Choosing moments to bound the energy of a seven-site cluster with 13 bonds in the attractive Hubbard model

The seven sites have one orbital each, and the 13 bonds are 1–2–3–4–5–6, 1–3, 1–4, 1–5, 1–6, 2–6, 3–6, 4–7 and 5–7. The Hamiltonian is H = −t Σ hᵢⱼ + U Σ nᵢ↑nᵢ↓, where hᵢⱼ = Σσ (c†ᵢσ cⱼσ + h.c.) hops along a bond. Here t = 1 and U = −6, so energies are in units of t.

E₀ is the lowest energy of this finite lattice model with nine electrons. Which of 11 families of constraints raise a lower bound on it most?

Bounds are rounded outwards (lower ones down, upper ones up). Unless stated otherwise, gaps and percentages come from the printed numbers.

The one-electron levels are −3.911, −1.466, 0, 0.584, 1, 1.793 and 2, so nine free electrons leave an open shell, with one in the orbital at 1, at a total of −8.59. With the interaction, the best determinant found gives E₀ ≤ −28.076, and a Lanczos vector of spin 1/2 over 735 determinants gives E₀ ≤ −28.894. Their difference, 0.818, serves as the correlation energy.

A ground state chosen with total Sᶻ = ½ makes the matrix ⟨A†B⟩ positive semidefinite for A, B in any list of operators, and has ⟨A†(Σnᵢ − 9)⟩ = ⟨A†(Sᶻ − ½)⟩ = 0, so the least ⟨H⟩ under these conditions is a lower bound. The first list has 1, cᵢσ, nᵢ, nᵢ↑nᵢ↓, cᵢ↑cᵢ↓, the spins Sᵢ and their adjoints. Averaging over the symmetry (3↔6, 4↔5) leaves 178 unknown moments, and the bound is −32.587, which up to rounding is the free value plus U for four pairs. No state has the optimal moments found. They make site 4 empty, single and double with probabilities p₀ = 0.4015, p₁ = 0.0002 and p₂ = 0.5983, for which Cauchy–Schwarz limits √(⟨h₁₄⟩² + ⟨h₃₄⟩² + ⟨h₄₅⟩² + ⟨h₄₇⟩²) to √(8p₁)(√p₀ + √p₂) = 0.06, yet they have √(0.891² + 1.127² + 0.394² + 0.676²) = 1.64.

At site 2 the equations of motion are
  [c₂↑, H] = −c₁↑ − c₃↑ − c₆↑ − 6n₂↓c₂↑,
  [n₂↓c₂↑, H] = −6n₂↓c₂↑ − (n₂↓c₁↑ − S⁻₂c₁↓ + c†₁↓c₂↑c₂↓) − (n₂↓c₃↑ − S⁻₂c₃↓ + c†₃↓c₂↑c₂↓) − (n₂↓c₆↑ − S⁻₂c₆↓ + c†₆↓c₂↑c₂↓).
They suggest some of these 11 candidates, each taken together with adjoints, spin-rotated images and i ↔ j:
- Hubbard operators: nᵢ↓cᵢ↑ on the 7 sites
- bond hops: c†ᵢσ cⱼσ′ on the 13 bonds
- spin-dressed electrons: Sᶻᵢcⱼ↑ + S⁻ᵢcⱼ↓ on the 13 bonds
- charge-dressed electrons: nᵢcⱼ↑ on the 13 bonds
- pair-dressed holes: c†ⱼ↓cᵢ↑cᵢ↓ on the 13 bonds
- spin-3/2 operators: S⁺ᵢcⱼ↓ on the 13 bonds
- exchange operators: Sᵢ·Sⱼ on the 13 bonds
- distant spin dressings: Sᶻᵢcₖ↑ + S⁻ᵢcₖ↓ on the 7 pairs i, k two bonds apart
- distant pair dressings: c†ₖ↓cᵢ↑cᵢ↓ on the 7 pairs i, k two bonds apart
- two-site density matrices: ρ ⪰ 0 on the 13 bonds
- three-site density matrices: ρ ⪰ 0 on the 22 connected triples

Each round tries every candidate left. The table gives the share of the remaining gap that it closes, and the best is kept. A row ends when its family is kept. We stop after four rounds. Figures for sets whose bounds aren't printed use unrounded values.

candidate | round 1 | round 2 | round 3 | round 4
Hubbard operators | 66% | 48%
bond hops | 64% | 36% | 13% | 5%
spin-dressed electrons | 31% | 15% | 9% | 17%
charge-dressed electrons | 0.1% | 11% | 22% | 30%
pair-dressed holes | 0% | 17% | 26%
spin-3/2 operators | 5% | 10% | 11% | 13%
exchange operators | 0% | 1% | 1% | 0.2%
distant spin dressings | 6% | 0.2% | 1% | 2%
distant pair dressings | 0% | 3% | 6% | 9%
two-site density matrices | 29% | 0% | 0% | 0%
three-site density matrices | 69%

round | added | moments | largest block | seconds for the kept set | E₀ ≥ | gap/correlation energy
1 | three-site density matrices | 2115 | 14 | 6.4 | −30.054 | 142%
2 | Hubbard operators | 2121 | 14 | 8.3 | −29.496 | 74%
3 | pair-dressed holes | 2339 | 24 | 8.2 | −29.337 | 54%
4 | charge-dressed electrons | 2815 | 38 | 15 | −29.206 | 38%

The pair-dressed holes work together with the three-site density matrices: they raise the bound by under 0.001 in round 1, but by 0.196 in round 2. Once the three-site density matrices are in, the gain from Hubbard operators falls from 2.450 to 0.558. Leaving one family out of the final set multiplies its gap by 1.36 (three-site density matrices), 2.8 (Hubbard operators), 1.51 (pair-dressed holes) and 1.42 (charge-dressed electrons).

Here are some uncertified moments of the optima found, beside the symmetry-averaged trial state's.

moment | round 1 | round 2 | round 4 | trial state
⟨n₁⟩ | 0.913 | 0.945 | 0.859 | 0.458
⟨n₂⟩ | 1.507 | 1.381 | 1.501 | 1.743
⟨n₃⟩ | 1.148 | 1.260 | 1.242 | 1.193
⟨n₄⟩ | 1.269 | 1.214 | 1.226 | 1.282
⟨n₇⟩ | 1.746 | 1.726 | 1.704 | 1.849
⟨n₁↑n₁↓⟩ | 0.341 | 0.356 | 0.304 | 0.107
⟨n₂↑n₂↓⟩ | 0.672 | 0.603 | 0.671 | 0.785
⟨n₃↑n₃↓⟩ | 0.464 | 0.520 | 0.510 | 0.464
⟨n₄↑n₄↓⟩ | 0.512 | 0.484 | 0.488 | 0.514
⟨n₇↑n₇↓⟩ | 0.815 | 0.799 | 0.789 | 0.872
⟨h₁₂⟩ | 0.618 | 0.577 | 0.511 | 0.469
⟨h₁₃⟩ | 0.476 | 0.348 | 0.395 | 0.533
⟨h₁₄⟩ | 0.672 | 0.641 | 0.642 | 0.653
⟨h₂₃⟩ | 0.434 | 0.456 | 0.383 | 0.290
⟨h₃₄⟩ | 0.768 | 0.805 | 0.775 | 0.844
⟨S₁·S₂⟩ | −0.013 | −0.016 | −0.016 | −0.015
⟨S₁·S₃⟩ | −0.005 | −0.003 | −0.006 | −0.017
⟨S₁·S₄⟩ | −0.016 | −0.019 | −0.017 | −0.024
⟨S₂·S₃⟩ | −0.005 | −0.009 | −0.007 | −0.001

The mean occupations per one-electron orbital, each rounded on its own, are:

level | round 1 | round 2 | round 4 | trial state
−3.911 | 2.000 | 1.948 | 1.917 | 1.880
−1.466 | 1.994 | 1.902 | 1.884 | 1.898
0.000 | 1.531 | 1.662 | 1.657 | 1.716
0.584 | 1.720 | 1.618 | 1.630 | 1.686
1.000 | 1.046 | 1.066 | 1.060 | 0.956
1.793 | 0.461 | 0.467 | 0.476 | 0.513
2.000 | 0.248 | 0.337 | 0.376 | 0.351

With the multipliers checked in interval arithmetic, the families kept give −29.206 ≤ E₀ ≤ −28.894. For other values of U, here is the bracket with the first list and Hubbard operators, and the share of it that one more family closes. Families that would need 1800 moments or more in the original model are left out.

U | −8 | −2 | 1 | 2 | 4 | 8 | 16
E₀ ≤ | −36.443 | −14.762 | −5.822 | −3.271 | 1.383 | 9.915 | 26.239
E₀ ≥ | −37.862 | −15.170 | −5.935 | −3.589 | 0.734 | 8.954 | 25.084
bond hops | 19% | 36% | 41% | 34% | 27% | 22% | 19%
spin-dressed electrons | 14% | 32% | 65% | 67% | 68% | 70% | 70%
charge-dressed electrons | 37% | 45% | 37% | 31% | 28% | 32% | 35%
pair-dressed holes | 21% | 29% | 28% | 21% | 12% | 6% | 3%
spin-3/2 operators | 6% | 5% | 6% | 5% | 3% | 2% | 1%
exchange operators | 0% | 0% | 0% | 0% | 0% | 0% | 0%
distant spin dressings | 1% | 3% | 17% | 16% | 14% | 12% | 11%
distant pair dressings | 9% | 10% | 11% | 7% | 3% | 1% | 0.4%
two-site density matrices | 12% | 9% | 10% | 8% | 9% | 13% | 16%